A sum of squares for the transverse-field Ising model on a graph of eight sites and ten bonds

Each site has a spin ½ with Pauli matrices X, Y, Z, and a string is a product of these. Enclose the lowest eigenvalue E₀ of
  (a) H = −Z₁Z₂ − Z₁Z₃ − Z₂Z₃ − Z₃Z₄ − Z₃Z₅ − Z₄Z₆ − Z₅Z₆ − Z₆Z₇ − Z₆Z₈ − Z₇Z₈ − 5X₁ − 5X₂ − 5X₃ − 5X₄ − 5X₅ − 5X₆ − 5X₇ − 5X₈
  (b) H = −2Z₁Z₂ − 2Z₁Z₃ − 2Z₂Z₃ − Z₃Z₄ − Z₃Z₅ − Z₄Z₆ − Z₅Z₆ − 2Z₆Z₇ − 2Z₆Z₈ − 2Z₇Z₈ − 2X₁ − 2X₂ − 4X₃ − 4X₄ − 4X₅ − 4X₆ − 2X₇ − 2X₈

Bounds are rounded outwards (lower ones down, upper ones up). Unless stated otherwise, percentages come from the rounded numbers as printed.

(a) Giving each term its own lowest eigenvalue, E₀ ≥ −50. The aim is to write the energy as a constant plus squares A†A, whose means cannot be negative. H is unchanged by the site permutations (1 7 2 8)(3 6), (1 2) and (4 5). Average the ground state over the group that these generate, and write ≃ between operators that then have equal means. Then H ≃ −2Z₁Z₂ − 4Z₁Z₃ − 4Z₃Z₄ − 20X₁ − 10X₃ − 10X₄. In A†A, two strings with real coefficients leave a cross term only if they commute, and a relative factor i reverses that. Take
  A₁ = 9 − Z₄Z₆ − 9X₄
    A₁² = 163 − 18Z₄Z₆ − 162X₄ ≃ 163 − 18Z₃Z₄ − 162X₄
  A₂ = 10 − 2Z₁Z₂ − Z₁Z₃ − 10X₁ − Z₁Z₅
    A₂² = 206 − 40Z₁Z₂ − 20Z₁Z₃ − 200X₁ − 20Z₁Z₅ + 4Z₂Z₃ + 4Z₂Z₅ + 2Z₃Z₅ ≃ 206 − 40Z₁Z₂ − 16Z₁Z₃ − 200X₁ − 16Z₁Z₄ + 2Z₃Z₄
  A₃ = Z₁ + Z₂ − 7Z₃ + 2Z₅ + 6iY₃
    A₃†A₃ = 91 + 2Z₁Z₂ − 14Z₁Z₃ + 4Z₁Z₅ − 14Z₂Z₃ + 4Z₂Z₅ − 28Z₃Z₅ − 84X₃ ≃ 91 + 2Z₁Z₂ − 28Z₁Z₃ + 8Z₁Z₄ − 28Z₃Z₄ − 84X₃
Let W = A₁² + A₂² + 2A₃†A₃, and compare it with the energy term by term:
operator | coefficient in W | in 18H
Z₁Z₂ | −40 + 2·2 = −36 | −36
Z₁Z₃ | −16 + 2·(−28) = −72 | −72
Z₃Z₄ | −18 + 2 + 2·(−28) = −72 | −72
X₁ | −200 | −360
X₃ | 2·(−84) = −168 | −180
X₄ | −162 | −180
Z₁Z₄ | −16 + 2·8 = 0 | 0
1 | 163 + 206 + 2·91 = 551 | 0
So 18H ≃ W − 551 − 160X₁ − 12X₃ − 18X₄. As ⟨W⟩ ≥ 0 and no string's mean exceeds 1 in size, E₀ ≥ (−551 − 160 − 12 − 18)/18 = −247/6 ≥ −41.1667.

For an upper bound, take the state with X₁ = X₂ = X₃ = X₄ = X₅ = X₆ = X₇ = X₈ = 1. Only products of the fixed strings have nonzero means, so ⟨Z₁Z₂⟩ = ⟨Z₁Z₃⟩ = ⟨Z₂Z₃⟩ = ⟨Z₃Z₄⟩ = ⟨Z₃Z₅⟩ = ⟨Z₄Z₆⟩ = ⟨Z₅Z₆⟩ = ⟨Z₆Z₇⟩ = ⟨Z₆Z₈⟩ = ⟨Z₇Z₈⟩ = 0. This gives ⟨H⟩ = −5 − 5 − 5 − 5 − 5 − 5 − 5 − 5 = −40.

Hence −41.1667 ≤ E₀ ≤ −40, a gap of 2.9% of the trial energy's depth below the spectrum's mean (at 0). Numerically (uncertified) E₀ ≈ −40.5359, so the lower bound has 54% of the slack. Of the unrounded lower bound's slack in the ground state, in shares rounded to add up, the squares in turn hold 8%, 16%, 55%, and the leftover terms 21%.

(b) Term by term, E₀ ≥ −40. Average as before. Then H ≃ −4Z₁Z₂ − 8Z₁Z₃ − 4Z₃Z₄ − 8X₁ − 8X₃ − 8X₄. Take
  A₁ = 2 − Z₃Z₄ − 2X₄
    A₁² = 9 − 4Z₃Z₄ − 8X₄
  A₂ = 4 − Z₆Z₇ − 5X₆ − 2iY₆Z₈
    A₂†A₂ = 46 − 8Z₆Z₇ − 40X₆ + 4X₆Z₇Z₈ − 20Z₆Z₈ ≃ 46 − 28Z₁Z₃ − 40X₃ + 4Z₁Z₂X₃
  A₃ = 5 − 2Z₁Z₂ − 2Z₂Z₃ − 4X₂ + iZ₁Y₃
    A₃†A₃ = 50 − 20Z₁Z₂ − 20Z₂Z₃ − 40X₂ + 8Z₁Z₃ − 4Z₁Z₂X₃ ≃ 50 − 20Z₁Z₂ − 12Z₁Z₃ − 40X₁ − 4Z₁Z₂X₃
Let W = 5A₁² + A₂†A₂ + A₃†A₃:
operator | in W | in 5H
Z₁Z₂ | −20 | −20
Z₁Z₃ | −28 − 12 = −40 | −40
Z₃Z₄ | 5·(−4) = −20 | −20
X₁ | −40 | −40
X₃ | −40 | −40
X₄ | 5·(−8) = −40 | −40
Z₁Z₂X₃ | 4 − 4 = 0 | 0
1 | 5·9 + 46 + 50 = 141 | 0
So 5H ≃ W − 141. As ⟨W⟩ ≥ 0, E₀ ≥ −141/5 = −28.2.

For an upper bound, take these blocks side by side (unnormalized, with Z = 1 on ↑):
  2|↑↑↑⟩ + |↑↑↓⟩ + |↑↓↑⟩ + |↑↓↓⟩ + |↓↑↑⟩ + |↓↑↓⟩ + |↓↓↑⟩ + 2|↓↓↓⟩ on sites 1, 2 and 3, with ⟨X₁⟩ = ⟨X₂⟩ = ⟨X₃⟩ = 6/7, ⟨Z₃⟩ = 0, ⟨Z₁Z₂⟩ = ⟨Z₁Z₃⟩ = ⟨Z₂Z₃⟩ = 3/7
  |↑⟩ + |↓⟩ on site 4, with ⟨X₄⟩ = 1, ⟨Z₄⟩ = 0
  |↑⟩ + |↓⟩ on site 5, with ⟨X₅⟩ = 1, ⟨Z₅⟩ = 0
  2|↑↑↑⟩ + |↑↑↓⟩ + |↑↓↑⟩ + |↑↓↓⟩ + |↓↑↑⟩ + |↓↑↓⟩ + |↓↓↑⟩ + 2|↓↓↓⟩ on sites 6, 7 and 8, with ⟨X₆⟩ = ⟨X₇⟩ = ⟨X₈⟩ = 6/7, ⟨Z₆⟩ = 0, ⟨Z₆Z₇⟩ = ⟨Z₆Z₈⟩ = ⟨Z₇Z₈⟩ = 3/7
A term's mean is the product of its parts' means in the blocks. This gives ⟨H⟩ = −2·(3/7) − 2·(3/7) − 2·(3/7) − 2·(3/7) − 2·(3/7) − 2·(3/7) − 2·(6/7) − 2·(6/7) − 4·(6/7) − 4 − 4 − 4·(6/7) − 2·(6/7) − 2·(6/7) = −188/7 ≤ −26.8571.

Hence −28.2 ≤ E₀ ≤ −26.8571, a gap of 5.0% of the trial energy's depth below the spectrum's mean (at 0). Numerically E₀ ≈ −27.3559, so the lower bound has 63% of the slack. The squares hold 66%, 29%, 5%.